A sum of squares for two coupled anharmonic coordinates

(a) A particle in two dimensions has H = −∇² + V with V = x⁴/4 + x³y/2 + 2x²y² + 9y² (ħ²/2m = 1). E₀ is its lowest energy. Enclose E₀ between a sum of squares and a Gaussian.
(b) As in (a), with V = x⁴ + x³y/2 + 2x²y² + 9y².
(c) As in (a), with V = 9x⁴ + x³y/2 + 2x²y² + 9y².

Bounds are rounded outwards (lower ones down, upper ones up). Gaps and percentages come from the rounded numbers as printed.

(a) For any real vector field W, H = ΣAᵢ†Aᵢ + U with Aᵢ = ∂ᵢ + Wᵢ and U = V + div W − |W|². So E₀ ≥ min U.

W = (x, y) has div W = 2 and |W|² = x² + y², so
  U = x⁴/4 + x³y/2 + 2x²y² − x² + 8y² + 2
    = (1/4)(x² + xy − 2)² + (7/4)(xy + 2/7)² + 8y² + 6/7
and E₀ ≥ 6/7 > 0.857.

W = (x/2, 3y) has div W = 7/2 and |W|² = x²/4 + 9y², so
  U = x⁴/4 + x³y/2 + 2x²y² − x²/4 + 7/2
    = (1/4)(x² + xy − 1/2)² + (7/4)(xy + 1/14)² + 24/7
and E₀ ≥ 24/7 > 3.428.

Upper bound. Let ψ² be Gaussian with covariance C = [[α, κ], [κ, β]] and mean 0, so that its kinetic energy is tr C⁻¹/4. Here ⟨V⟩ = 3α²/4 + 3ακ/2 + 2αβ + 4κ² + 9β. With α = 1/2, β = 1/6 and κ = 0, E₀ ≤ (1/2 + 3/2) + (3/16 + 1/6 + 3/2) = 185/48 < 3.855.

So 3.428 ≤ E₀ ≤ 3.855, a gap of 11% of the zero-point energy. Numerically (uncertified) E₀ ≈ 3.8318. On the same scale the lower bounds 0.857 and 3.428 miss it by 78% and 11%, and the upper by 0.61%.

(b) W = (x, y) has div W = 2 and |W|² = x² + y², so
  U = x⁴ + x³y/2 + 2x²y² − x² + 8y² + 2
    = (x² + xy/4 − 1/2)² + (31/16)(xy + 2/31)² + 8y² + 54/31
and E₀ ≥ 54/31 > 1.741.

W = (x, 3y) has div W = 4 and |W|² = x² + 9y², so
  U = x⁴ + x³y/2 + 2x²y² − x² + 4
    = (x² + xy/4 − 1/2)² + (31/16)(xy + 2/31)² + 116/31
and E₀ ≥ 116/31 > 3.741.

Upper bound. Here ⟨V⟩ = 3α² + 3ακ/2 + 2αβ + 4κ² + 9β. With α = 1/3, β = 1/6 and κ = 0, E₀ ≤ (3/4 + 3/2) + (1/3 + 1/9 + 3/2) = 151/36 < 4.195.

So 3.741 ≤ E₀ ≤ 4.195, a gap of 11% of the zero-point energy. Numerically (uncertified) E₀ ≈ 4.1718. On the same scale the lower bounds 1.741 and 3.741 miss it by 58% and 10%, and the upper by 0.56%.

(c) W = (5x/2, 5y/2) has div W = 5 and |W|² = 25x²/4 + 25y²/4, so
  U = 9x⁴ + x³y/2 + 2x²y² − 25x²/4 + 11y²/4 + 5
    = 9(x² + xy/36 − 25/72)² + (287/144)(xy + 25/574)² + 11y²/4 + 2245/574
and E₀ ≥ 2245/574 > 3.911.

W = (2x, 3y) has div W = 5 and |W|² = 4x² + 9y², so
  U = 9x⁴ + x³y/2 + 2x²y² − 4x² + 5
    = 9(x² + xy/36 − 2/9)² + (287/144)(xy + 8/287)² + 1307/287
and E₀ ≥ 1307/287 > 4.554.

Upper bound. Here ⟨V⟩ = 27α² + 3ακ/2 + 2αβ + 4κ² + 9β. With α = 1/6, β = 1/6 and κ = 0, E₀ ≤ (3/2 + 3/2) + (3/4 + 1/18 + 3/2) = 191/36 < 5.306.

So 4.554 ≤ E₀ ≤ 5.306, a gap of 14% of the zero-point energy. Numerically (uncertified) E₀ ≈ 5.2622. On the same scale the lower bounds 3.911 and 4.554 miss it by 26% and 13%, and the upper by 0.83%.